Raising a lower bound with T1 and T2 operators, a few at a time: 5 electrons in 5 orbitals of the radical [CH2]=[Al] with its C–Al bond stretched to 3.35 Å

The radical CH₂Al (SMILES [CH2]=[Al]), with its C–Al bond stretched from 1.90 to 3.35 Å. We keep 5 electrons in 5 localized ROHF/cc-pVDZ orbitals of the doublet, and freeze the other 16. Filled in the mean field: 1 = s(Al), 2 = σ(C–Al). Half filled: 3 = p(C). Empty: 4 = p(Al), 5 = σ*(C–Al).

Let a_p and b_p remove an up and a down electron from orbital p, and E_pq = a_p†a_q + b_p†b_q. Then H = Σ h_pq E_pq + ½ Σ (pq|rs) (E_pq E_rs − δ_qr E_ps) is defined by these rounded integrals, with h_pq = h_qp and (pq|rs) = (qp|rs) = (rs|pq). Any others are set to zero. That can drop small repulsion integrals, apart from their mean field, which we add to h. With that and the rounding, this H is only a model of the active space. Energies are in millihartree.
h11 = −1320, h22 = −1583, h33 = −1363, h44 = −1083, h55 = −1220, h12 = −60, h13 = 32, h15 = 87, h23 = −58, h24 = 13, h25 = −151, h34 = 16, h35 = 23, h45 = −2
(11|11) = 364, (11|22) = 193, (11|33) = 149, (11|44) = 317, (11|55) = 269, (22|22) = 470, (22|33) = 408, (22|44) = 192, (22|55) = 323, (33|33) = 508, (33|44) = 154, (33|55) = 282, (44|44) = 311, (44|55) = 245, (55|55) = 307
(12|12) = 10, (14|14) = 68, (15|15) = 45, (23|23) = 54, (25|25) = 89, (35|35) = 29, (45|45) = 14
(11|12) = −6, (11|13) = 6, (11|15) = 8, (11|23) = −20, (11|25) = −51, (11|34) = 8, (11|35) = 32, (22|12) = 18, (22|13) = −13, (22|15) = −35, (22|23) = 29, (22|24) = −7, (22|25) = 120, (22|34) = −16, (22|35) = −30, (33|12) = 10, (33|13) = −12, (33|15) = −25, (33|23) = 63, (33|24) = −11, (33|25) = 111, (33|34) = −27, (33|35) = −64, (44|15) = −8, (44|23) = −15, (44|25) = −38, (44|34) = 8, (44|35) = 25, (55|12) = 10, (55|13) = −6, (55|15) = −21, (55|23) = −6, (55|25) = 31, (55|35) = −5
(12|13) = −6, (12|15) = −21, (13|15) = 12, (14|23) = 5, (14|45) = −8, (23|25) = 16, (23|34) = −8, (24|25) = −5, (24|45) = −6, (25|34) = −11, (25|35) = −32, (34|35) = 6

E₀ is the lowest energy of this finite-basis H for N↑ = 3 up and N↓ = 2 down electrons. Write u_p = a_p†a_p and d_p = b_p†b_p for the occupations. ⟨H⟩ is linear in the moments, the expectation values of normal-ordered products, which make up the reduced density matrices (RDMs). As H is real, we can take the state to be real, so that a product and its adjoint have the same moment. Minimizing ⟨H⟩ over all values of the moments that meet a chosen set of necessary conditions is a semidefinite program, and gives a lower bound (the variational 2-RDM method, or bootstrap).

The N-representability conditions that we impose are:
- Sum rules: ⟨(N↑ − 3)X⟩ = ⟨(N↓ − 2)X⟩ = 0, where X is 1, a_p†a_q or b_p†b_q.
- The square O†O has ⟨O†O⟩ ≥ 0 for every real combination O of the operators in a chosen basis, so that their moment matrix ⟨A†B⟩ is positive semidefinite. It has a block for each way of changing N↑ and N↓: a†a (with b†b and 1), a†b, b†a, aa, ba, bb, a†a†, a†b†, b†b†, a, b, a† and b†. Complete blocks give the P (pair), Q (hole pair) and G (particle–hole) conditions.

For a cubic operator O, the three-body terms cancel in the anticommutator {O†, O} = O†O + OO†, which we take as its square. So ⟨{O†, O}⟩ ≥ 0 is one more condition on the same moments (Erdahl). Cubic operators in the basis get blocks of their own, with entries ⟨{A†, B}⟩. The blocks are a†aa (with b†ba), b†bb (with a†ba), a†bb and b†aa, which if complete give the T2 condition, and aaa, baa, bba and bbb, which give T1.

This H is small enough to diagonalize, so we do that first. To make a trial state, we take the main kets of the exact lowest state, and optimize and round their amplitudes. This trial state, which we don't normalize, gives an upper bound. In its kets, pq creates the singlet pair a_p†b_q† + a_q†b_p†, pp creates a_p†b_p†, and a lone p creates a_p†.
ψ = 500|11 22 3⟩ − 90|11 55 3⟩ − 74|22 44 3⟩ − 52|11 55 2⟩ − 32|11 25 3⟩ + 30|11 22 4⟩ − 27|22 55 3⟩ + 22|11 33 2⟩ − 21|11 34 2⟩ + 19|11 33 5⟩ + 17|11 25 4⟩ − 16|11 23 5⟩ + 14|44 55 3⟩ − 12|12 55 3⟩ − 9|11 34 5⟩ + 9|22 33 5⟩ + 8|22 34 1⟩ + 8|44 55 2⟩ + 7|11 55 4⟩ + 7|25 44 3⟩ + 6|11 23 4⟩ − 5|12 44 3⟩ − 5|15 22 3⟩ + 4|14 22 3⟩ + 4|14 33 2⟩ + 4|22 55 1⟩ − 4|22 55 4⟩ − 4|33 44 2⟩ + 3|11 45 2⟩ + 3|12 33 5⟩ − 3|15 22 4⟩ + 3|22 34 5⟩ + 3|23 44 5⟩ − 3|23 55 1⟩ − 3|33 44 5⟩ + 2|11 44 2⟩ + 2|15 34 2⟩ + 2|34 55 2⟩
Its energy is U ≈ −4557.155, and its correlation energy, counted from its first ket, is 34. The orbitals hold 1.95, 1.91, 0.99, 0.05 and 0.10 electrons. By the gap we mean U minus the lower bound, and by a gain or loss a rise or fall of the lower bound. We also use E₀ to judge our progress and decide when to stop.

We start with every linear and quadratic operator in the basis. The bound is then −4563.59.

At each step we look for single operators or small groups that would rule out the current minimizer, and shortlist them, mainly by cheap estimates that use ψ. We try each candidate by solving again, and keep the one that raises the bound most per operator. Those that we show or work through are picked afterwards: the winner, and a sample that favours large gains and violations. Choices are made before rounding, and ties or very near ties are broken arbitrarily. Gains, losses and computed bounds follow from the rounded gaps, so a very small gain or loss shows as zero. Moments, matrix entries, weights and other diagnostics are each rounded from unrounded values, so they can disagree in the last digits, or show as zero when small. Numbers are computed in floating point unless they are called proved. Proved bounds are rounded outwards, and the windows between them come from the printed numbers, as do percentages. By the minimizer we mean the optimal moments, taken near their analytic centre if they aren't unique.

The dual solution is a certificate: it writes ⟨H⟩ as the bound plus nonnegative terms, such as weighted squares. A term's slack is its value in ψ, so the slacks add up to the gap and show where the bound, or ψ, falls short. In a tight certificate, an operator's square can therefore have a large weight only if the operator nearly annihilates ψ. A certificate's split into squares isn't unique, so squares that we quote in different places can come from different splits.

Step 1. The gap is 6.43. We try 19 candidates, and show 4.
Slack in each block or other part of the certificate, leaving out any that rounds to zero: a†a 3.5, a†b 0.6, b†a 0.1, ba 0.5, bb 0.2, a†a† 0.1, a†b† 1.4.
Terms with most slack, taking at most one from each block: the square of d1 + 0.97 d4 + 0.9 u1 − 2.46 + … with weight 232 has 2.1; the square of a1†b1† + 0.24 a2†b2† + 0.16 a4†b4† + 0.15 a5†b5† + … with weight 246 has 0.9.
The off-diagonal moments that lower the minimizer's energy most, relative to ψ, are ⟨a2†a5⟩ = 0.003 (−0.014 in ψ; coefficient −302 in ⟨H⟩, counting every term with this moment), ⟨a1†b1†b5a5⟩ = −0.10 (−0.05 in ψ; coefficient 90 in ⟨H⟩), ⟨b2†b5⟩ = −0.039 (−0.053 in ψ; coefficient −302 in ⟨H⟩) and ⟨b2†b3⟩ = −0.017 (−0.037 in ψ; coefficient −116 in ⟨H⟩).
Gains from some candidates: a1†b3b1 → 0.01; b4a5a1 → 0.02; b3a3a2 and b5a3a2 → 0.40; b2b1a2, b2b1a3, b4b1a4 and b5b1a5 → 0.85.
A larger group can help where its members can't. So when progress is slow, we may also add many of a block's operators at once, and repeatedly drop those that the certificate needs least. Of the groups along the way that are small enough for one step (never over 14) and keep over 15% of the gain that the pruning starts with, we take the one that gains most per operator. Blocks that are hardly violated or lack fewer than four operators are left out. A dash means that the operators added gain too little to be worth pruning, or that pruning left no such group. In blocks a†aa and b†bb the pruning starts from only 64 of the missing operators.
block | lowest eigenvalue if complete | missing operators | gain from all | group left by pruning | its gain | per operator
a†aa | −0.034 | 175 | 6.17 | u1a5, u2a1, u2a5, u3a1, u4a1, d1a1, b1†b4a4, b1†b5a5, b2†b3a5, b5†b2a2, b5†b3a3, b5†b3a4, b5†b4a4, d5a5 | 0.25 | 0.018
b†bb | −0.037 | 175 | 6.22 | a2†b1a1, u2b2, a2†b5a5, u3b2, a3†b5a5, u5b2, d1b2, d3b2, d5b2 | 0.27 | 0.030
a†bb | −0.021 | 50 | 3.07 | a1†b2b1, a1†b3b1, a1†b5b1, a1†b3b2, a1†b5b2, a2†b5b3, a3†b5b3, a4†b3b2, a4†b5b2, a5†b3b1, a5†b3b2, a5†b5b2 | 0.71 | 0.059
b†aa | −0.020 | 50 | 2.37 | b1†a3a1, b1†a5a1, b1†a3a2, b2†a3a1, b2†a5a3, b2†a5a4, b3†a5a3, b4†a5a2, b4†a4a3, b4†a5a3, b5†a3a2, b5†a4a2, b5†a4a3, b5†a5a3 | 0.77 | 0.055
baa | −0.025 | 50 | 5.31 | b2a2a1, b2a3a1, b4a4a1, b4a5a1, b5a5a1, b1a5a4 | 1.32 | 0.22
bba | −0.024 | 50 | 5.39 | b5b1a1, b3b2a2, b5b2a2, b3b2a3, b5b4a4, b3b2a5, b5b2a5, b5b3a5 | 1.20 | 0.15
We keep b2a2a1, b2a3a1, b4a4a1, b4a5a1, b5a5a1 and b1a5a4.

If a square averages to −v at the minimizer, forcing it up to zero should raise the bound by about kv²/2, where k is its stiffness. A new operator often gains more than that, since it allows other squares too. One extra solve gives the stiffness of every square: 1/k = gᵀ(∇²Φ)⁻¹g, where g is the gradient of that average with respect to the independent moments, and Φ = −μ Σ log det is the interior-point solver's barrier, summed over the blocks and scalar inequalities, at the central path's point with μ = gap/200.

Step 2. The gap is 5.11. We try 31 candidates, and show 13.
(a) The minimizer has ⟨u4⟩ = 0.07 (0.03 in ψ) and ⟨u5⟩ = 0.063 (0.050 in ψ). For A = b4a5a1, B = b1a5a4, C = b2a2a1 and D = b1a3a1,
⟨{A†, A}⟩ = 1 − ⟨u1⟩ − ⟨u5⟩ − ⟨d4⟩ + ⟨u1u5⟩ + ⟨u1d4⟩ + ⟨u5d4⟩ = 0.00074
⟨{A†, B}⟩ = ⟨a1†b4†b1a4⟩ = −0.00006, ⟨{B†, B}⟩ = 1 − ⟨u4⟩ − ⟨u5⟩ − ⟨d1⟩ + ⟨u4u5⟩ + ⟨u4d1⟩ + ⟨u5d1⟩ = 0.00007
⟨{A†, C}⟩ = ⟨a2†b2†b4a5⟩ = 0.0250, ⟨{B†, C}⟩ = 0, ⟨{C†, C}⟩ = 1 − ⟨u1⟩ − ⟨u2⟩ − ⟨d2⟩ + ⟨u1u2⟩ + ⟨u1d2⟩ + ⟨u2d2⟩ = 0.91
⟨{A†, D}⟩ = ⟨a3†b1†b4a5⟩ = 0.0137, ⟨{B†, D}⟩ = ⟨a1†a3†a5a4⟩ = 0.0132, ⟨{C†, D}⟩ = ⟨a2†b2†b1a3⟩ = 0.00, ⟨{D†, D}⟩ = 1 − ⟨u1⟩ − ⟨u3⟩ − ⟨d1⟩ + ⟨u1u3⟩ + ⟨u1d1⟩ + ⟨u3d1⟩ = 0.92
So O = A + B − 0.03C − 0.03D has ⟨{O†, O}⟩ = −0.00078, against 0.0026 in ψ.
Adding b1a3a1 would give the enlarged matrix the lowest eigenvalue −0.00043, whose eigenvector's square has stiffness 100000, which suggests a gain of 0.01. It gains 0.03.
(b) The minimizer has ⟨u4⟩ = 0.07 (0.03 in ψ). For A = b1a5a4 and B = b1a3a2,
⟨{A†, A}⟩ = 1 − ⟨u4⟩ − ⟨u5⟩ − ⟨d1⟩ + ⟨u4u5⟩ + ⟨u4d1⟩ + ⟨u5d1⟩ = 0.0001
⟨{A†, B}⟩ = ⟨a2†a3†a5a4⟩ = −0.065, ⟨{B†, B}⟩ = 1 − ⟨u2⟩ − ⟨u3⟩ − ⟨d1⟩ + ⟨u2u3⟩ + ⟨u2d1⟩ + ⟨u3d1⟩ = 0.90
So O = A + 0.1B has ⟨{O†, O}⟩ = −0.0039, against 0.0051 in ψ.
Adding b1a3a2 would give eigenvalue −0.0046 and stiffness 11000, so we expect 0.12. It gains 0.23.
(c) The minimizer has ⟨u4⟩ = 0.07 (0.03 in ψ). For A = b5b1a4 and B = b2b1a4,
⟨{A†, A}⟩ = 1 − ⟨u4⟩ − ⟨d1⟩ − ⟨d5⟩ + ⟨u4d1⟩ + ⟨u4d5⟩ + ⟨d1d5⟩ = −0.0041
⟨{A†, B}⟩ = −⟨b2†b5⟩ + ⟨u4b2†b5⟩ + ⟨d1b2†b5⟩ = 0.009, ⟨{B†, B}⟩ = 1 − ⟨u4⟩ − ⟨d1⟩ − ⟨d2⟩ + ⟨u4d1⟩ + ⟨u4d2⟩ + ⟨d1d2⟩ = 0.03
So O = A − 0.3B has ⟨{O†, O}⟩ = −0.0068, against 0.00058 in ψ.
Adding b2b1a4 and b5b1a4 would give eigenvalue −0.0062 and stiffness 3300, so we expect 0.06. They gain 0.08, and separately they gain 0.00 and 0.03.
Gains from other candidates: b1a2a1 → 0.02; b1a4a1, b2a4a1 and b5a4a1 → 0.50; b2a4a1 → 0.11; b2a4a1, b3a4a1 and b5a4a1 → 0.39; b3a4a1 and b5a4a1 → 0.18; b5a4a1 → 0.06; b2a5a1 → 0.06; b3a3a2 → 0.02; b1a4a2 → 0.16; b5b1a4 → 0.03.
We keep b1a3a2, which takes three electrons from s(Al), σ(C–Al) and p(C). To see why b1a5a4 and b1a3a2 go together, note that b1a5a4|11 25 4⟩ = −b1a3a2|11 22 3⟩. These kets have amplitudes 17 and 500 in ψ, so they cancel in b1a5a4 + 0.034 b1a3a2. Its square averages to 0.00086 in ψ, against 0.0018 for b1a5a4 alone. The new certificate has b1a3a2 in the square of b1a5a4 + 0.81 b4a5a1 + 0.05 b4a4a1 + 0.05 b1a3a2 + …, with weight 77, and its cross terms with b1a3a2 supply 7.2 of the coefficient 22 of ⟨a2†a3†a5a4⟩ in ⟨H⟩.

Step 3. The gap is 4.88. We try 31 candidates, and show 12.
(a) The minimizer has ⟨u4⟩ = 0.07 (0.03 in ψ). For A = b5a4a1, B = b2a4a1, C = b3a4a1 and D = b1a4a1,
⟨{A†, A}⟩ = 1 − ⟨u1⟩ − ⟨u4⟩ − ⟨d5⟩ + ⟨u1u4⟩ + ⟨u1d5⟩ + ⟨u4d5⟩ = 0.0011
⟨{A†, B}⟩ = −⟨b2†b5⟩ + ⟨u1b2†b5⟩ + ⟨u4b2†b5⟩ = 0.0126, ⟨{B†, B}⟩ = 1 − ⟨u1⟩ − ⟨u4⟩ − ⟨d2⟩ + ⟨u1u4⟩ + ⟨u1d2⟩ + ⟨u4d2⟩ = 0.028
⟨{A†, C}⟩ = −⟨b3†b5⟩ + ⟨u1b3†b5⟩ + ⟨u4b3†b5⟩ = −0.004, ⟨{B†, C}⟩ = −⟨b2†b3⟩ + ⟨u1b2†b3⟩ + ⟨u4b2†b3⟩ = 0.008, ⟨{C†, C}⟩ = 1 − ⟨u1⟩ − ⟨u4⟩ − ⟨d3⟩ + ⟨u1u4⟩ + ⟨u1d3⟩ + ⟨u4d3⟩ = 0.018
⟨{A†, D}⟩ = −⟨b1†b5⟩ + ⟨u1b1†b5⟩ + ⟨u4b1†b5⟩ = −0.005, ⟨{B†, D}⟩ = −⟨b1†b2⟩ + ⟨u1b1†b2⟩ + ⟨u4b1†b2⟩ = 0.000, ⟨{C†, D}⟩ = −⟨b1†b3⟩ + ⟨u1b1†b3⟩ + ⟨u4b1†b3⟩ = −0.008, ⟨{D†, D}⟩ = 1 − ⟨u1⟩ − ⟨u4⟩ − ⟨d1⟩ + ⟨u1u4⟩ + ⟨u1d1⟩ + ⟨u4d1⟩ = 0.03
So O = A − 0.4B + 0.3C + 0.2D has ⟨{O†, O}⟩ = −0.0090, against 0.00067 in ψ.
Adding b1a4a1, b2a4a1, b3a4a1 and b5a4a1 would give eigenvalue −0.014 and stiffness 5000, so we expect 0.49. They gain 0.73.
(b) The minimizer has ⟨u4⟩ = 0.07 (0.03 in ψ). For A = b5a4a1, B = b3a4a1 and C = b1a4a1,
⟨{A†, A}⟩ = 1 − ⟨u1⟩ − ⟨u4⟩ − ⟨d5⟩ + ⟨u1u4⟩ + ⟨u1d5⟩ + ⟨u4d5⟩ = 0.0011
⟨{A†, B}⟩ = −⟨b3†b5⟩ + ⟨u1b3†b5⟩ + ⟨u4b3†b5⟩ = −0.0037, ⟨{B†, B}⟩ = 1 − ⟨u1⟩ − ⟨u4⟩ − ⟨d3⟩ + ⟨u1u4⟩ + ⟨u1d3⟩ + ⟨u4d3⟩ = 0.018
⟨{A†, C}⟩ = −⟨b1†b5⟩ + ⟨u1b1†b5⟩ + ⟨u4b1†b5⟩ = −0.0048, ⟨{B†, C}⟩ = −⟨b1†b3⟩ + ⟨u1b1†b3⟩ + ⟨u4b1†b3⟩ = −0.008, ⟨{C†, C}⟩ = 1 − ⟨u1⟩ − ⟨u4⟩ − ⟨d1⟩ + ⟨u1u4⟩ + ⟨u1d1⟩ + ⟨u4d1⟩ = 0.028
So O = A + 0.3B + 0.2C has ⟨{O†, O}⟩ = −0.0013, against 0.0023 in ψ.
Adding b1a4a1, b3a4a1 and b5a4a1 would give eigenvalue −0.011 and stiffness 4100, so we expect 0.25. They gain 0.46, and separately they gain 0.08, 0.01 and 0.06.
Gains from other candidates: b1a4a1 → 0.08; b1a4a1, b2a4a1 and b5a4a1 → 0.50; b2a4a1 → 0.11; b3a4a1 and b5a4a1 → 0.18; b1a4a2 → 0.05; b2a5a2 → 0.01; b1a4a3 → 0.04; b3a4a3 → 0.03; b2a5a3 → 0.02; b5b1a4 → 0.01.
We keep b1a4a1, b2a4a1, b3a4a1 and b5a4a1. Since b1a4a1 takes an electron from the nearly empty p(Al), and its adjoint puts an electron into the nearly full s(Al), both nearly annihilate ψ, and its square averages to only 0.011 there. The new certificate has b1a4a1 in the square of b1a5a4 − 0.75 b5a4a1 − 0.32 b3a4a1 − 0.3 b1a4a1 + 0.25 b4a5a1 + …, with weight 70, and its cross terms with b1a4a1 supply −11 of the coefficient −16 of ⟨a4†b1†b4a5⟩ in ⟨H⟩.

Step 4. The gap is 4.15. We try 31 candidates, and show 10.
(a) The minimizer has ⟨u4⟩ = 0.063 (0.030 in ψ) and ⟨u3d1⟩ = 0.924 (0.955 in ψ). For A = b1a4a3 and B = b1a5a4,
⟨{A†, A}⟩ = 1 − ⟨u3⟩ − ⟨u4⟩ − ⟨d1⟩ + ⟨u3u4⟩ + ⟨u3d1⟩ + ⟨u4d1⟩ = 0.0002
⟨{A†, B}⟩ = ⟨a3†a5⟩ − ⟨u4a3†a5⟩ − ⟨d1a3†a5⟩ = 0.0044, ⟨{B†, B}⟩ = 1 − ⟨u4⟩ − ⟨u5⟩ − ⟨d1⟩ + ⟨u4u5⟩ + ⟨u4d1⟩ + ⟨u5d1⟩ = 0.002
So O = A − 0.8B has ⟨{O†, O}⟩ = −0.0056, against 0.0021 in ψ.
Adding b1a4a3 would give eigenvalue −0.0051 and stiffness 3400, so we expect 0.04. It gains 0.09.
(b) The minimizer has ⟨u4⟩ = 0.063 (0.030 in ψ) and ⟨u5⟩ = 0.062 (0.050 in ψ). For A = b1a5a4, B = b1a5a1 and C = b1a3a2,
⟨{A†, A}⟩ = 1 − ⟨u4⟩ − ⟨u5⟩ − ⟨d1⟩ + ⟨u4u5⟩ + ⟨u4d1⟩ + ⟨u5d1⟩ = 0.00174
⟨{A†, B}⟩ = −⟨a1†a4⟩ + ⟨u5a1†a4⟩ + ⟨d1a1†a4⟩ = −0.0077, ⟨{B†, B}⟩ = 1 − ⟨u1⟩ − ⟨u5⟩ − ⟨d1⟩ + ⟨u1u5⟩ + ⟨u1d1⟩ + ⟨u5d1⟩ = 0.056
⟨{A†, C}⟩ = ⟨a2†a3†a5a4⟩ = −0.037, ⟨{B†, C}⟩ = ⟨a1†a5†a3a2⟩ = 0.00, ⟨{C†, C}⟩ = 1 − ⟨u2⟩ − ⟨u3⟩ − ⟨d1⟩ + ⟨u2u3⟩ + ⟨u2d1⟩ + ⟨u3d1⟩ = 0.91
So O = A + 0.1B + 0.04C has ⟨{O†, O}⟩ = −0.00074, against 0.0013 in ψ.
Adding b1a5a1 would give eigenvalue −0.0036 and stiffness 8600, so we expect 0.06. It gains 0.16.
(c) The minimizer has ⟨d3⟩ = 0.029 (0.008 in ψ) and ⟨u2d2⟩ = 0.922 (0.942 in ψ). For A = b3b2a2, B = b3b2a5 and C = b5b3a5,
⟨{A†, A}⟩ = 1 − ⟨u2⟩ − ⟨d2⟩ − ⟨d3⟩ + ⟨u2d2⟩ + ⟨u2d3⟩ + ⟨d2d3⟩ = 0.027
⟨{A†, B}⟩ = −⟨a2†a5⟩ + ⟨d2a2†a5⟩ + ⟨d3a2†a5⟩ = −0.016, ⟨{B†, B}⟩ = 1 − ⟨u5⟩ − ⟨d2⟩ − ⟨d3⟩ + ⟨u5d2⟩ + ⟨u5d3⟩ + ⟨d2d3⟩ = 0.011
⟨{A†, C}⟩ = −⟨a2†b2†b5a5⟩ = 0.170, ⟨{B†, C}⟩ = ⟨b2†b5⟩ − ⟨u5b2†b5⟩ − ⟨d3b2†b5⟩ = −0.052, ⟨{C†, C}⟩ = 1 − ⟨u5⟩ − ⟨d3⟩ − ⟨d5⟩ + ⟨u5d3⟩ + ⟨u5d5⟩ + ⟨d3d5⟩ = 0.94
So O = A + 0.4B − 0.16C has ⟨{O†, O}⟩ = −0.0077, against 0.00087 in ψ.
Adding b3b2a2, b3b2a5 and b5b3a5 would give eigenvalue −0.0067 and stiffness 5200, so we expect 0.12. They gain 0.17, though none of them helps alone.
Gains from other candidates: b1a5a1 and b2a5a2 → 0.21; b1a4a2 → 0.09; b2a4a2 → 0.08; b5a4a2 → 0.03; b1a5a2 → 0.05; b2a5a4 → 0.15; b4b1a1 and b5b4a1 → 0.07.
We keep b1a5a1, which takes three electrons from s(Al) and σ*(C–Al).

Step 5. The gap is 3.99. We try 31 candidates, and show 11.
Terms with most slack: the square of d1 + 0.93 d4 + 0.74 u4 − 2.25 + … with weight 208 has 1.1; the square of a1†b1† + 0.22 a2†b2† + 0.15 a4†b4† + 0.12 a5†b5† + … with weight 249 has 0.38.
(a) The minimizer has ⟨d4⟩ = 0.033 (0.024 in ψ) and ⟨u5⟩ = 0.061 (0.050 in ψ). For A = b4a5a1, B = b4a4a1, C = b3a5a1 and D = b5a5a1,
⟨{A†, A}⟩ = 1 − ⟨u1⟩ − ⟨u5⟩ − ⟨d4⟩ + ⟨u1u5⟩ + ⟨u1d4⟩ + ⟨u5d4⟩ = 0.0009
⟨{A†, B}⟩ = −⟨a4†a5⟩ + ⟨u1a4†a5⟩ + ⟨d4a4†a5⟩ = 0.0009, ⟨{B†, B}⟩ = 1 − ⟨u1⟩ − ⟨u4⟩ − ⟨d4⟩ + ⟨u1u4⟩ + ⟨u1d4⟩ + ⟨u4d4⟩ = 0.0057
⟨{A†, C}⟩ = −⟨b3†b4⟩ + ⟨u1b3†b4⟩ + ⟨u5b3†b4⟩ = −0.0051, ⟨{B†, C}⟩ = ⟨a4†b4†b3a5⟩ = 0.0065, ⟨{C†, C}⟩ = 1 − ⟨u1⟩ − ⟨u5⟩ − ⟨d3⟩ + ⟨u1u5⟩ + ⟨u1d3⟩ + ⟨u5d3⟩ = 0.033
⟨{A†, D}⟩ = −⟨b4†b5⟩ + ⟨u1b4†b5⟩ + ⟨u5b4†b5⟩ = −0.0048, ⟨{B†, D}⟩ = ⟨a4†b4†b5a5⟩ = 0.006, ⟨{C†, D}⟩ = −⟨b3†b5⟩ + ⟨u1b3†b5⟩ + ⟨u5b3†b5⟩ = 0.000, ⟨{D†, D}⟩ = 1 − ⟨u1⟩ − ⟨u5⟩ − ⟨d5⟩ + ⟨u1u5⟩ + ⟨u1d5⟩ + ⟨u5d5⟩ = 0.06
So O = A − 0.5B + 0.2C + 0.1D has ⟨{O†, O}⟩ = −0.0016, against 0.00078 in ψ.
Adding b3a5a1 would give eigenvalue −0.0027 and stiffness 11000, so we expect 0.04. It gains 0.13.
(b) The minimizer has ⟨d3⟩ = 0.028 (0.008 in ψ) and ⟨u2d2⟩ = 0.923 (0.942 in ψ). For A = b3b2a2, B = b3b2a5 and C = b5b3a5,
⟨{A†, A}⟩ = 1 − ⟨u2⟩ − ⟨d2⟩ − ⟨d3⟩ + ⟨u2d2⟩ + ⟨u2d3⟩ + ⟨d2d3⟩ = 0.0266
⟨{A†, B}⟩ = −⟨a2†a5⟩ + ⟨d2a2†a5⟩ + ⟨d3a2†a5⟩ = −0.016, ⟨{B†, B}⟩ = 1 − ⟨u5⟩ − ⟨d2⟩ − ⟨d3⟩ + ⟨u5d2⟩ + ⟨u5d3⟩ + ⟨d2d3⟩ = 0.011
⟨{A†, C}⟩ = −⟨a2†b2†b5a5⟩ = 0.170, ⟨{B†, C}⟩ = ⟨b2†b5⟩ − ⟨u5b2†b5⟩ − ⟨d3b2†b5⟩ = −0.052, ⟨{C†, C}⟩ = 1 − ⟨u5⟩ − ⟨d3⟩ − ⟨d5⟩ + ⟨u5d3⟩ + ⟨u5d5⟩ + ⟨d3d5⟩ = 0.94
So O = A + 0.4B − 0.2C has ⟨{O†, O}⟩ = −0.0065, against 0.0029 in ψ.
Adding b3b2a2, b3b2a5 and b5b3a5 would give eigenvalue −0.0067 and stiffness 5100, so we expect 0.11. They gain 0.17, though none of them helps alone.
Gains from other candidates: b2a5a1 → 0.05; b3a3a2 and b3a5a2 → 0.10; b2a4a2 → 0.10; b1a5a2 → 0.05; b2a5a2 → 0.05; b1a4a3 → 0.09; b3a4a3 → 0.03; b2a5a4 → 0.13; b5b2a1 → 0.01.
We keep b3a5a1, which takes three electrons from s(Al), p(C) and σ*(C–Al).

Step 6. The gap is 3.86. We try 31 candidates, and show 12.
Slack by part: a†a 1.96, a†b 0.38, b†a 0.03, ba 0.26, bb 0.15, a†a† 0.06, a†b† 0.66, baa 0.36.
(a) The minimizer has ⟨u4⟩ = 0.064 (0.030 in ψ) and ⟨u5⟩ = 0.060 (0.050 in ψ). For A = b1a5a4, B = b2a5a4 and C = b1a3a2,
⟨{A†, A}⟩ = 1 − ⟨u4⟩ − ⟨u5⟩ − ⟨d1⟩ + ⟨u4u5⟩ + ⟨u4d1⟩ + ⟨u5d1⟩ = 0.0020
⟨{A†, B}⟩ = −⟨b1†b2⟩ + ⟨u4b1†b2⟩ + ⟨u5b1†b2⟩ = −0.0066, ⟨{B†, B}⟩ = 1 − ⟨u4⟩ − ⟨u5⟩ − ⟨d2⟩ + ⟨u4u5⟩ + ⟨u4d2⟩ + ⟨u5d2⟩ = 0.017
⟨{A†, C}⟩ = ⟨a2†a3†a5a4⟩ = −0.036, ⟨{B†, C}⟩ = 0, ⟨{C†, C}⟩ = 1 − ⟨u2⟩ − ⟨u3⟩ − ⟨d1⟩ + ⟨u2u3⟩ + ⟨u2d1⟩ + ⟨u3d1⟩ = 0.91
So O = A + 0.4B + 0.04C has ⟨{O†, O}⟩ = −0.0020, against 0.0025 in ψ.
Adding b2a5a4 would give eigenvalue −0.0044 and stiffness 4900, so we expect 0.05. It gains 0.12.
(b) The minimizer has ⟨u4⟩ = 0.064 (0.030 in ψ). For A = b1a5a4, B = b1a4a1, C = b4a4a3 and D = b1a3a2,
⟨{A†, A}⟩ = 1 − ⟨u4⟩ − ⟨u5⟩ − ⟨d1⟩ + ⟨u4u5⟩ + ⟨u4d1⟩ + ⟨u5d1⟩ = 0.00197
⟨{A†, B}⟩ = ⟨a1†a5⟩ − ⟨u4a1†a5⟩ − ⟨d1a1†a5⟩ = 0.00192, ⟨{B†, B}⟩ = 1 − ⟨u1⟩ − ⟨u4⟩ − ⟨d1⟩ + ⟨u1u4⟩ + ⟨u1d1⟩ + ⟨u4d1⟩ = 0.0235
⟨{A†, C}⟩ = −⟨a3†b4†b1a5⟩ = −0.00251, ⟨{B†, C}⟩ = ⟨a1†b1†b4a3⟩ = 0.0124, ⟨{C†, C}⟩ = 1 − ⟨u3⟩ − ⟨u4⟩ − ⟨d4⟩ + ⟨u3u4⟩ + ⟨u3d4⟩ + ⟨u4d4⟩ = 0.0330
⟨{A†, D}⟩ = ⟨a2†a3†a5a4⟩ = −0.0363, ⟨{B†, D}⟩ = ⟨a1†a4†a3a2⟩ = −0.005, ⟨{C†, D}⟩ = −⟨a2†b1†b4a4⟩ = −0.014, ⟨{D†, D}⟩ = 1 − ⟨u2⟩ − ⟨u3⟩ − ⟨d1⟩ + ⟨u2u3⟩ + ⟨u2d1⟩ + ⟨u3d1⟩ = 0.91
So O = A − 0.15B + 0.15C + 0.04D has ⟨{O†, O}⟩ = −0.00020, against 0.0013 in ψ.
Adding b4a4a3 would give eigenvalue −0.0012 and stiffness 25000, so we expect 0.02. It gains 0.06.
Gains from other candidates: b1a4a2 → 0.10; b1a4a2 and b3a5a2 → 0.12; b2a4a2 → 0.10; b3a4a2 → 0.05; b1a5a2 → 0.06; b1a4a3 → 0.08; b3a4a3 → 0.03; b1a5a3 → 0.10; b4a5a4 → 0.05; b3b2a2, b3b2a5 and b5b3a5 → 0.18.
We keep b2a5a4, which takes three electrons from σ(C–Al), p(Al) and σ*(C–Al). Since b2a5a4 takes an electron from the nearly empty p(Al), and its adjoint puts an electron into the nearly full σ(C–Al), both nearly annihilate ψ, and its square averages to only 0.0084 there. The new certificate has b2a5a4 in the square of b1a5a4 − 0.83 b5a4a1 − 0.54 b4a5a1 + 0.27 b2a5a4 + …, with weight 39, and its cross terms with b2a5a4 supply −21 of the coefficient −120 of ⟨b1†b2⟩ in ⟨H⟩.

Step 7. The gap is 3.74. We try 31 candidates, and show 11.
(a) The minimizer has ⟨d3⟩ = 0.028 (0.008 in ψ) and ⟨u2d2⟩ = 0.924 (0.942 in ψ). For A = b3b2a2, B = b3b2a5 and C = b5b3a5,
⟨{A†, A}⟩ = 1 − ⟨u2⟩ − ⟨d2⟩ − ⟨d3⟩ + ⟨u2d2⟩ + ⟨u2d3⟩ + ⟨d2d3⟩ = 0.0253
⟨{A†, B}⟩ = −⟨a2†a5⟩ + ⟨d2a2†a5⟩ + ⟨d3a2†a5⟩ = −0.014, ⟨{B†, B}⟩ = 1 − ⟨u5⟩ − ⟨d2⟩ − ⟨d3⟩ + ⟨u5d2⟩ + ⟨u5d3⟩ + ⟨d2d3⟩ = 0.010
⟨{A†, C}⟩ = −⟨a2†b2†b5a5⟩ = 0.170, ⟨{B†, C}⟩ = ⟨b2†b5⟩ − ⟨u5b2†b5⟩ − ⟨d3b2†b5⟩ = −0.051, ⟨{C†, C}⟩ = 1 − ⟨u5⟩ − ⟨d3⟩ − ⟨d5⟩ + ⟨u5d3⟩ + ⟨u5d5⟩ + ⟨d3d5⟩ = 0.94
So O = A + 0.4B − 0.2C has ⟨{O†, O}⟩ = −0.0065, against 0.0029 in ψ.
Adding b3b2a2, b3b2a5 and b5b3a5 would give eigenvalue −0.0071 and stiffness 5100, so we expect 0.13. They gain 0.19, though none of them helps alone.
(b) The minimizer has ⟨u4⟩ = 0.064 (0.030 in ψ). For A = b1a5a4, B = b5a4a2, C = b1a5a1 and D = b1a3a2,
⟨{A†, A}⟩ = 1 − ⟨u4⟩ − ⟨u5⟩ − ⟨d1⟩ + ⟨u4u5⟩ + ⟨u4d1⟩ + ⟨u5d1⟩ = 0.00190
⟨{A†, B}⟩ = −⟨a2†b5†b1a5⟩ = 0.00167, ⟨{B†, B}⟩ = 1 − ⟨u2⟩ − ⟨u4⟩ − ⟨d5⟩ + ⟨u2u4⟩ + ⟨u2d5⟩ + ⟨u4d5⟩ = 0.0051
⟨{A†, C}⟩ = −⟨a1†a4⟩ + ⟨u5a1†a4⟩ + ⟨d1a1†a4⟩ = −0.0030, ⟨{B†, C}⟩ = 0, ⟨{C†, C}⟩ = 1 − ⟨u1⟩ − ⟨u5⟩ − ⟨d1⟩ + ⟨u1u5⟩ + ⟨u1d1⟩ + ⟨u5d1⟩ = 0.06
⟨{A†, D}⟩ = ⟨a2†a3†a5a4⟩ = −0.0357, ⟨{B†, D}⟩ = ⟨a3†b1†b5a4⟩ = 0.010, ⟨{C†, D}⟩ = ⟨a1†a5†a3a2⟩ = 0.000, ⟨{D†, D}⟩ = 1 − ⟨u2⟩ − ⟨u3⟩ − ⟨d1⟩ + ⟨u2u3⟩ + ⟨u2d1⟩ + ⟨u3d1⟩ = 0.91
So O = A − 0.4B + 0.05C + 0.04D has ⟨{O†, O}⟩ = −0.00049, against 0.0017 in ψ.
Adding b5a4a2 would give eigenvalue −0.0015 and stiffness 7500, so we expect 0.01. It gains 0.04.
Gains from other candidates: b2a5a1 → 0.10; b3a3a2, b2a5a2 and b3a5a2 → 0.29; b5a3a2 → 0.02; b1a4a2 → 0.11; b1a5a2 → 0.07; b2a5a2, b3a5a2 and b2a5a3 → 0.24; b1a4a3 → 0.09; b1a5a3 → 0.12; b5b2a1 → 0.01.
We keep b1a5a3, which takes three electrons from s(Al), p(C) and σ*(C–Al).

Step 8. The gap is 3.62. We try 33 candidates, and show 11.
(a) The minimizer has ⟨u1d2⟩ = 0.907 (0.921 in ψ) and ⟨u1d5⟩ = 0.040 (0.045 in ψ). For A = b5b2a1,
⟨{A†, A}⟩ = 1 − ⟨u1⟩ − ⟨d2⟩ − ⟨d5⟩ + ⟨u1d2⟩ + ⟨u1d5⟩ + ⟨d2d5⟩ = −0.0013
So O = A has ⟨{O†, O}⟩ = −0.0013, against 0.00082 in ψ.
Adding b5b2a1 would give eigenvalue −0.0013 and stiffness 5300, so we expect less than 0.01. It gains 0.01.
(b) The minimizer has ⟨u4⟩ = 0.064 (0.030 in ψ) and ⟨d1a3†a5⟩ = −0.021 (−0.005 in ψ; coefficient 64 in ⟨H⟩). For A = b1a4a3, B = b1a5a4 and C = b1a3a2,
⟨{A†, A}⟩ = 1 − ⟨u3⟩ − ⟨u4⟩ − ⟨d1⟩ + ⟨u3u4⟩ + ⟨u3d1⟩ + ⟨u4d1⟩ = 0.0008
⟨{A†, B}⟩ = ⟨a3†a5⟩ − ⟨u4a3†a5⟩ − ⟨d1a3†a5⟩ = 0.0026, ⟨{B†, B}⟩ = 1 − ⟨u4⟩ − ⟨u5⟩ − ⟨d1⟩ + ⟨u4u5⟩ + ⟨u4d1⟩ + ⟨u5d1⟩ = 0.0024
⟨{A†, C}⟩ = ⟨a2†a4⟩ − ⟨u3a2†a4⟩ − ⟨d1a2†a4⟩ = 0.008, ⟨{B†, C}⟩ = ⟨a2†a3†a5a4⟩ = −0.037, ⟨{C†, C}⟩ = 1 − ⟨u2⟩ − ⟨u3⟩ − ⟨d1⟩ + ⟨u2u3⟩ + ⟨u2d1⟩ + ⟨u3d1⟩ = 0.91
So O = A − B − 0.05C has ⟨{O†, O}⟩ = −0.0042, against 0.0011 in ψ.
Adding b1a4a3 would give eigenvalue −0.0037 and stiffness 4600, so we expect 0.03. It gains 0.07.
(c) The minimizer has ⟨d3⟩ = 0.027 (0.008 in ψ) and ⟨u2d2⟩ = 0.925 (0.942 in ψ). For A = b3b2a2, B = b3b2a5 and C = b5b3a5,
⟨{A†, A}⟩ = 1 − ⟨u2⟩ − ⟨d2⟩ − ⟨d3⟩ + ⟨u2d2⟩ + ⟨u2d3⟩ + ⟨d2d3⟩ = 0.0255
⟨{A†, B}⟩ = −⟨a2†a5⟩ + ⟨d2a2†a5⟩ + ⟨d3a2†a5⟩ = −0.015, ⟨{B†, B}⟩ = 1 − ⟨u5⟩ − ⟨d2⟩ − ⟨d3⟩ + ⟨u5d2⟩ + ⟨u5d3⟩ + ⟨d2d3⟩ = 0.010
⟨{A†, C}⟩ = −⟨a2†b2†b5a5⟩ = 0.169, ⟨{B†, C}⟩ = ⟨b2†b5⟩ − ⟨u5b2†b5⟩ − ⟨d3b2†b5⟩ = −0.051, ⟨{C†, C}⟩ = 1 − ⟨u5⟩ − ⟨d3⟩ − ⟨d5⟩ + ⟨u5d3⟩ + ⟨u5d5⟩ + ⟨d3d5⟩ = 0.94
So O = A + 0.4B − 0.2C has ⟨{O†, O}⟩ = −0.0067, against 0.0029 in ψ.
Adding b3b2a2, b3b2a5 and b5b3a5 would give eigenvalue −0.0068 and stiffness 5200, so we expect 0.12. They gain 0.18, though none of them helps alone.
Gains from other candidates: b4a2a1 → 0.03; b5a3a1 → 0.05; b2a5a1 → 0.10; b3a3a2, b2a5a2 and b3a5a2 → 0.33; b1a4a2 → 0.06; b2a4a2 → 0.07; b2a5a2, b3a5a2 and b2a5a3 → 0.30; b3b2a2 and b5b3a5 → 0.06.
We keep b3a3a2, b2a5a2 and b3a5a2. The new certificate has b3a3a2 in the square of b3a3a2 − 0.88 b3a5a2 − 0.87 b4a4a1 − 0.83 b1a5a4 + …, with weight 22, and its cross terms with b3a3a2 supply 39 of the coefficient 46 of ⟨a3†a5⟩ in ⟨H⟩.

Step 9. The gap is 3.29. We try 50 candidates, and show 7.
Off the diagonal, the energy is lowered most by ⟨a2†a5⟩ = −0.004 (−0.014 in ψ; coefficient −302 in ⟨H⟩), ⟨b2†b5⟩ = −0.044 (−0.053 in ψ; coefficient −302 in ⟨H⟩) and ⟨a1†b1†b5a5⟩ = −0.074 (−0.050 in ψ; coefficient 90 in ⟨H⟩).
Gains from some candidates: b1a3a1 → 0.04; b2a3a2, b1a4a2 and b3a4a2 → 0.22; b1a4a2 → 0.07; b2a5a3 → 0.09; b4a5a4 → 0.09; b5a5a4 → 0.03; b3b2a2, b3b2a5 and b5b3a5 → 0.11.
We again add many operators at once and prune them. In blocks a†aa and b†bb the pruning starts from only 64 of the missing operators.
block | lowest eigenvalue if complete | missing operators | gain from all | group left by pruning | its gain | per operator
a†aa | −0.021 | 175 | 3.03 | – | – | –
b†bb | −0.022 | 175 | 3.08 | u2b5, a4†b2a3, a4†b5a3, u4b3, a5†b1a1, a5†b3a2, u5b3, d1b3, d1b5, d2b3, b2†b5b3 | 0.15 | 0.014
a†bb | −0.014 | 50 | 1.30 | a1†b2b1, a1†b3b1, a1†b5b1, a1†b3b2, a1†b5b2, a2†b3b2, a2†b5b3, a3†b3b2, a3†b5b3, a4†b3b2, a4†b5b2, a5†b5b1, a5†b3b2, a5†b5b2 | 0.36 | 0.026
b†aa | −0.012 | 50 | 0.87 | b1†a2a1, b1†a3a1, b1†a5a1, b1†a5a2, b2†a5a4, b3†a5a3, b4†a5a2, b4†a5a3, b5†a5a1, b5†a3a2, b5†a4a2, b5†a5a2, b5†a4a3, b5†a5a3 | 0.17 | 0.012
baa | −0.014 | 32 | 2.17 | b4a2a1, b2a3a2, b1a4a2, b3a4a2, b5a4a2, b5a5a2, b2a5a3, b3a5a4, b5a5a4 | 0.88 | 0.10
bba | −0.014 | 50 | 2.54 | b2b1a1, b5b1a1, b3b2a2, b5b2a2, b5b3a2, b3b2a3, b5b2a3, b3b2a4, b5b3a4, b5b4a4, b3b2a5, b5b2a5, b5b3a5 | 1.03 | 0.079
We keep b4a2a1, b2a3a2, b1a4a2, b3a4a2, b5a4a2, b5a5a2, b2a5a3, b3a5a4 and b5a5a4.

Step 10. The gap is 2.413. We try 30 candidates, and show 4.
Terms with most slack: the square of d1 + 0.94 d4 + 0.7 u4 − 2.33 + … with weight 167 has 0.6; the square of a1†b1† + 0.22 a2†b2† + 0.15 a4†b4† + 0.11 a5†b5† + … with weight 245 has 0.20; the square of b4a4a1 − 0.62 b3a3a2 − 0.59 b5a5a1 + 0.19 b4a5a1 + … with weight 98 has 0.19.
Gains from some candidates: b1a4a3 → 0.061; b2a4a3 → 0.054; b4a4a3 → 0.085; b4a5a4 → 0.078.
We again add many operators at once and prune them. In blocks a†aa and b†bb the pruning starts from only 64 of the missing operators.
block | lowest eigenvalue if complete | missing operators | gain from all | group left by pruning | its gain | per operator
a†aa | −0.014 | 175 | 2.171 | – | – | –
b†bb | −0.013 | 175 | 2.213 | – | – | –
a†bb | −0.011 | 50 | 0.810 | a1†b2b1, a1†b3b1, a1†b3b2, a1†b5b2, a2†b3b2, a2†b5b3, a3†b3b2, a3†b5b3, a4†b3b2, a4†b5b2, a5†b2b1, a5†b5b1, a5†b3b2, a5†b5b2 | 0.151 | 0.011
b†aa | −0.0067 | 50 | 0.527 | – | – | –
baa | −0.0083 | 23 | 1.293 | b1a2a1, b5a2a1, b4a3a1, b5a3a1, b2a5a1, b5a3a2, b4a4a2, b1a4a3, b4a4a3 | 0.756 | 0.084
bba | −0.011 | 50 | 1.829 | b2b1a1, b5b1a1, b3b2a2, b5b2a2, b5b3a2, b3b2a3, b5b2a3, b5b3a3, b5b4a4, b3b2a5, b5b2a5, b5b3a5 | 0.664 | 0.055
We keep b4a4a3, which takes three electrons from p(C) and p(Al).

Step 11. The gap is 2.328. We try 30 candidates, and show 7.
Slack by part: a†a 0.96, a†b 0.20, ba 0.22, bb 0.06, a†a† 0.01, a†b† 0.36, baa 0.52.
add | lowest eigenvector of the enlarged matrix | eigenvalue −v | eigenvector's square in ψ | k | kv²/2 | gain
b5a2a1 | 0.6 b4a4a1 + 0.4 b5a2a1 − 0.4 b5a5a1 + 0.3 b5a4a1 + … | −0.0016 | 0.0019 | 11000 | 0.014 | 0.046
b2a5a1 | 0.6 b2a5a1 + 0.5 b4a4a1 − 0.4 b5a5a1 − 0.2 b2a5a3 + … | −0.0044 | 0.0010 | 5600 | 0.054 | 0.090
b4a3a2, b3a5a3, b5a5a3 | 0.5 b5a5a3 − 0.4 b3a5a3 + 0.4 b3a4a2 − 0.4 b2a5a2 + … | −0.0040 | 0.0026 | 4800 | 0.038 | 0.128
b5a3a2 | 0.6 b3a3a2 − 0.5 b5a3a2 − 0.4 b3a5a2 + 0.2 b2a5a3 + … | −0.0022 | 0.00069 | 14000 | 0.034 | 0.092
b1a5a2 | 0.6 b2a5a4 + 0.5 b1a5a2 − 0.3 b3a3a2 − 0.2 b1a5a3 + … | −0.0033 | 0.0015 | 1100 | 0.006 | 0.038
b4a5a3 | 0.5 b2a5a2 + 0.5 b1a5a4 + 0.4 b4a4a1 + 0.3 b4a5a3 + … | −0.0012 | 0.0010 | 17000 | 0.012 | 0.048
b5b2a1, b5b2a5 | b5b2a1 − 0.3 b5b2a5 | −0.0019 | 0.00088 | 6100 | 0.011 | 0.014
We keep b5a3a2, which takes three electrons from σ(C–Al), p(C) and σ*(C–Al). The new certificate has b5a3a2 in the square of b3a3a2 − 0.62 b4a4a1 − 0.53 b3a5a2 − 0.43 b5a3a2 + …, with weight 45, and its cross terms with b5a3a2 supply −39 of the coefficient −128 of ⟨u3b3†b5⟩ in ⟨H⟩.

In tables, O combines the new operators, and perhaps some already in the basis, so that its square has a negative average at the minimizer.

Steps 12 to 14, showing only what we keep:
step | gap | add | O | ⟨{O†, O}⟩ | in ψ | gain
12 | 2.236 | b2a5a1 | b4a4a1 + 0.8 b2a5a1 − 0.7 b5a5a1 − 0.1 b2a2a1 + 0.1 b2a3a1 | −0.0036 | 0.0030 | 0.081
13 | 2.155 | b1a2a1 | b5a5a2 + 0.8 b2a5a2 − 0.1 b1a5a1 − 0.1 b2a3a2 − 0.08 b1a2a1 | −0.0014 | 0.0021 | 0.105
14 | 2.050 | b4a4a2 | (no short one found with round coefficients and a sizeable violation) | – | – | 0.084

Step 15. The gap is 1.966. We try 27 candidates, and show 7.
Gains from some candidates: a1†b3b1 → 0.002; b3a2a1 and b5a2a1 → 0.115; b5a2a1 and b5a3a1 → 0.148; b2a4a3 → 0.068; b5a5a3 → 0.068; b4a5a4 → 0.058; b5b2a1 and b5b2a5 → 0.016.
We again add many operators at once and prune them. In blocks a†aa and b†bb the pruning starts from only 64 of the missing operators.
block | lowest eigenvalue if complete | missing operators | gain from all | group left by pruning | its gain | per operator
a†aa | −0.012 | 175 | 1.731 | d1a1, b1†b2a1, b1†b4a4, b1†b2a5, d2a1 | 0.030 | 0.0060
b†bb | −0.012 | 175 | 1.775 | – | – | –
a†bb | −0.0093 | 50 | 0.744 | a1†b3b1, a1†b4b2, a1†b5b4, a2†b4b1, a3†b4b1, a3†b5b3, a4†b2b1, a4†b5b2, a5†b4b1, a5†b4b2 | 0.125 | 0.013
b†aa | −0.0053 | 50 | 0.405 | – | – | –
baa | −0.0071 | 18 | 0.846 | b5a2a1, b4a3a1, b5a3a1, b1a4a3 | 0.309 | 0.077
bba | −0.0094 | 50 | 1.467 | b2b1a1, b5b1a1, b3b2a2, b5b2a2, b5b3a2, b3b2a3, b5b2a3, b5b3a3, b5b4a4, b3b2a5, b5b2a5, b5b3a5 | 0.514 | 0.043
We keep b5a2a1, b4a3a1, b5a3a1 and b1a4a3.

Steps 16 to 22, showing only what we keep:
step | gap | add | O | ⟨{O†, O}⟩ | in ψ | gain
16 | 1.657 | b4a5a4 | b2a5a2 − 0.7 b4a5a1 − 0.4 b1a5a1 − 0.4 b2a5a3 − 0.08 b4a5a4 + 0.02 b3a5a4 | −0.00079 | 0.0023 | 0.062
17 | 1.595 | b4a5a3 | b1a5a4 + 0.3 b1a4a2 + 0.3 b4a5a3 − 0.14 b4a4a2 − 0.1 b1a4a1 + 0.02 b1a2a1 | −0.00041 | 0.00061 | 0.077
18 | 1.518 | b5a5a3 | (no short one found with round coefficients and a sizeable violation) | – | – | 0.049
19 | 1.469 | b3a2a1 | (no short one found with round coefficients and a sizeable violation) | – | – | 0.053
20 | 1.416 | b2a4a3 | b1a5a4 − 0.3 b2a4a3 + 0.2 b1a4a2 + 0.2 b2a5a3 − 0.04 b5a5a4 + 0.02 b1a3a2 | −0.00067 | 0.0020 | 0.043
21 | 1.373 | b1a3a1 | (no short one found with round coefficients and a sizeable violation) | – | – | 0.040
22 | 1.333 | b2a4a2 | (no short one found with round coefficients and a sizeable violation) | – | – | 0.037

Step 23. The gap is 1.296. We try 33 candidates, and show 6.
Slack by part: a†a 0.55, a†b 0.07, ba 0.09, bb 0.05, a†a† 0.01, a†b† 0.16, baa 0.37.
Off the diagonal, the energy is lowered most by ⟨b2†b5⟩ = −0.049 (−0.053 in ψ; coefficient −302 in ⟨H⟩), ⟨a2†a5⟩ = −0.0108 (−0.0142 in ψ; coefficient −302 in ⟨H⟩), ⟨a1†a5⟩ = −0.015 (−0.011 in ψ; coefficient 174 in ⟨H⟩) and ⟨a1†b1†b5a5⟩ = −0.059 (−0.050 in ψ; coefficient 90 in ⟨H⟩).
Gains from some candidates: a1†b5b2, a2†b5b2 and a5†b5b2 → 0.017; b4a5a2 → 0.029; b3a5a3 → 0.031; b5b2a1, b5b2a2 and b5b2a5 → 0.022; b5b2a1, b5b3a2 and b5b2a5 → 0.026; b3b2a3, b5b3a3 and b5b3a5 → 0.051.
We again add many operators at once and prune them. In blocks a†aa and b†bb the pruning starts from only 64 of the missing operators.
block | lowest eigenvalue if complete | missing operators | gain from all | group left by pruning | its gain | per operator
a†aa | −0.0079 | 175 | 1.080 | u1a5, u4a5, d1a1, b1†b2a1, b1†b5a1, b1†b2a5, b2†b1a1, d2a1, b2†b4a4, d2a5, d3a5, d4a1, d5a1, b5†b2a2 | 0.026 | 0.0019
b†bb | −0.0083 | 175 | 1.118 | u1b5, a2†b1a1, a2†b5a5, a3†b5a5, u4b2, u4b5, a5†b5a1, a5†b2a2, a5†b3a2, a5†b2a3, u5b5, d2b5, d3b5, d5b2 | 0.045 | 0.0032
a†bb | −0.0053 | 50 | 0.422 | a1†b2b1, a1†b4b2, a1†b5b2, a1†b5b4, a2†b4b1, a2†b5b2, a3†b4b1, a3†b5b3, a4†b2b1, a5†b4b1, a5†b5b2 | 0.088 | 0.0080
b†aa | −0.0026 | 50 | 0.099 | – | – | –
baa | −0.0027 | 7 | 0.176 | b3a3a1, b4a5a2, b3a5a3 | 0.102 | 0.034
bba | −0.0058 | 50 | 0.884 | b4b1a1, b5b1a1, b4b2a1, b5b4a1, b3b2a2, b5b2a2, b3b2a3, b5b2a3, b5b3a3, b5b4a4, b3b2a5, b5b2a5, b5b3a5, b5b4a5 | 0.367 | 0.026
We keep b3a3a1, b4a5a2 and b3a5a3.

Step 24, showing only what we keep:
step | gap | add | O | ⟨{O†, O}⟩ | in ψ | gain
24 | 1.194 | b5a4a3 | (no short one found with round coefficients and a sizeable violation) | – | – | 0.033

Step 25. The gap is 1.161. We try 29 candidates, and show 5.
Terms with most slack: the square of d1 + 0.95 d4 − 0.73 a2†a5 − 2.55 + … with weight 141 has 0.33; the square of a1†b1† + 0.15 a4†b4† − 0.12 a5†b2† + 0.08 a5†b5† + … with weight 259 has 0.10.
Gains from some candidates: a1†b5b2, a2†b5b2 and a5†b5b2 → 0.018; b4a3a2 → 0.024; b1a5a2 → 0.010; b3a4a3 → 0.011; b3b2a3, b5b3a3 and b5b3a5 → 0.074.
We again add many operators at once and prune them. In blocks a†aa and b†bb the pruning starts from only 64 of the missing operators.
block | lowest eigenvalue if complete | missing operators | gain from all | group left by pruning | its gain | per operator
a†aa | −0.0073 | 175 | 0.949 | d1a1, b1†b2a1, b1†b2a5, d2a1, d4a1 | 0.021 | 0.0042
b†bb | −0.0070 | 175 | 0.986 | – | – | –
a†bb | −0.0050 | 50 | 0.385 | a1†b4b2, a1†b5b2, a2†b4b1, a2†b5b2, a3†b4b1, a3†b5b3, a4†b2b1, a5†b3b2, a5†b5b2 | 0.066 | 0.0073
b†aa | −0.0018 | 50 | 0.066 | – | – | –
bba | −0.0053 | 50 | 0.778 | b3b2a3, b5b2a3, b5b3a3, b3b2a5, b5b3a5 | 0.151 | 0.030
We keep b3b2a3, b5b2a3, b5b3a3, b3b2a5 and b5b3a5.

At steps 2, 4, 16, 18, 22 and 24 we also tried adding many operators at once and pruning them, but got no better small group. With 52 operators added, the bound is −4558.165 and the gap is 1.010. We stop here to keep the program small.

To judge what completing one block would gain, we can add up kv²/2 over the negative eigenvectors that it would have at the last minimizer:
block | lowest eigenvalue | Σ kv²/2 | gain
a†aa | −0.0057 | 1.4 | 0.800
b†bb | −0.0060 | 1.5 | 0.835
a†bb | −0.0037 | 0.25 | 0.316
b†aa | −0.0022 | 0.056 | 0.081
aaa | 0 | 0 | 0.000
baa | −0.0013 | 0.012 | 0.044
bba | −0.0043 | 0.73 | 0.627
bbb | 0 | 0 | 0.000
Completing every cubic block would leave a gap of 0.142.

To see which of the first 18 choices still matter, we take each out of the final basis in turn:
operators | gain when added | loss if removed now
b2a2a1, b2a3a1, b4a4a1, b4a5a1, b5a5a1, b1a5a4 | 1.32 | 2.06
b1a3a2 | 0.23 | 0.049
b1a4a1, b2a4a1, b3a4a1, b5a4a1 | 0.73 | 0.985
b1a5a1 | 0.16 | 0.252
b3a5a1 | 0.13 | 0.132
b2a5a4 | 0.12 | 0.191
b1a5a3 | 0.12 | 0.021
b3a3a2, b2a5a2, b3a5a2 | 0.33 | 0.574
b4a2a1, b2a3a2, b1a4a2, b3a4a2, b5a4a2, b5a5a2, b2a5a3, b3a5a4, b5a5a4 | 0.88 | 0.990
b4a4a3 | 0.085 | 0.043
b5a3a2 | 0.092 | 0.063
b2a5a1 | 0.081 | 0.074
b1a2a1 | 0.105 | 0.080
b4a4a2 | 0.084 | 0.054
b5a2a1, b4a3a1, b5a3a1, b1a4a3 | 0.309 | 0.222
b4a5a4 | 0.062 | 0.087
b4a5a3 | 0.077 | 0.034
b5a5a3 | 0.049 | 0.067

The sum-of-squares certificate for the conditions that we chose, rounded to rational numbers and verified in exact arithmetic, proves E₀ ≥ −4558.165. These are some of its main squares:
weight | operator | slack
91 | a2†a5 − 0.98 d1 − 0.9 d4 + 2.4 + … | 0.22
153 | b1a5a4 + 0.31 b4a5a1 + 0.3 b1a4a2 − 0.28 b5a4a1 + … | 0.05
135 | b4a4a1 − 0.46 b5a5a1 + 0.18 b2a5a2 + 0.15 b3a5a2 + … | 0.06
79 | b3b2a3 − 0.53 b5b3a3 − 0.28 b3b2a5 − 0.26 b5b2a3 + … | 0.02
55 | b3a5a2 + 0.44 b2a5a3 − 0.36 b5a4a2 − 0.31 b2a5a2 + … | 0.02
45 | b5a4a1 − 0.49 b2a4a1 + 0.49 b5a4a2 + 0.42 b1a4a1 + … | 0.05

With the trial state, we have proved −4558.165 ≤ E₀ ≤ −4557.155, a window of 1.010, or 3.0% of ψ's correlation energy. Our earlier diagonalization gave E₀ ≈ −4557.273, so the lower bound is off by 0.892 and the upper by 0.118.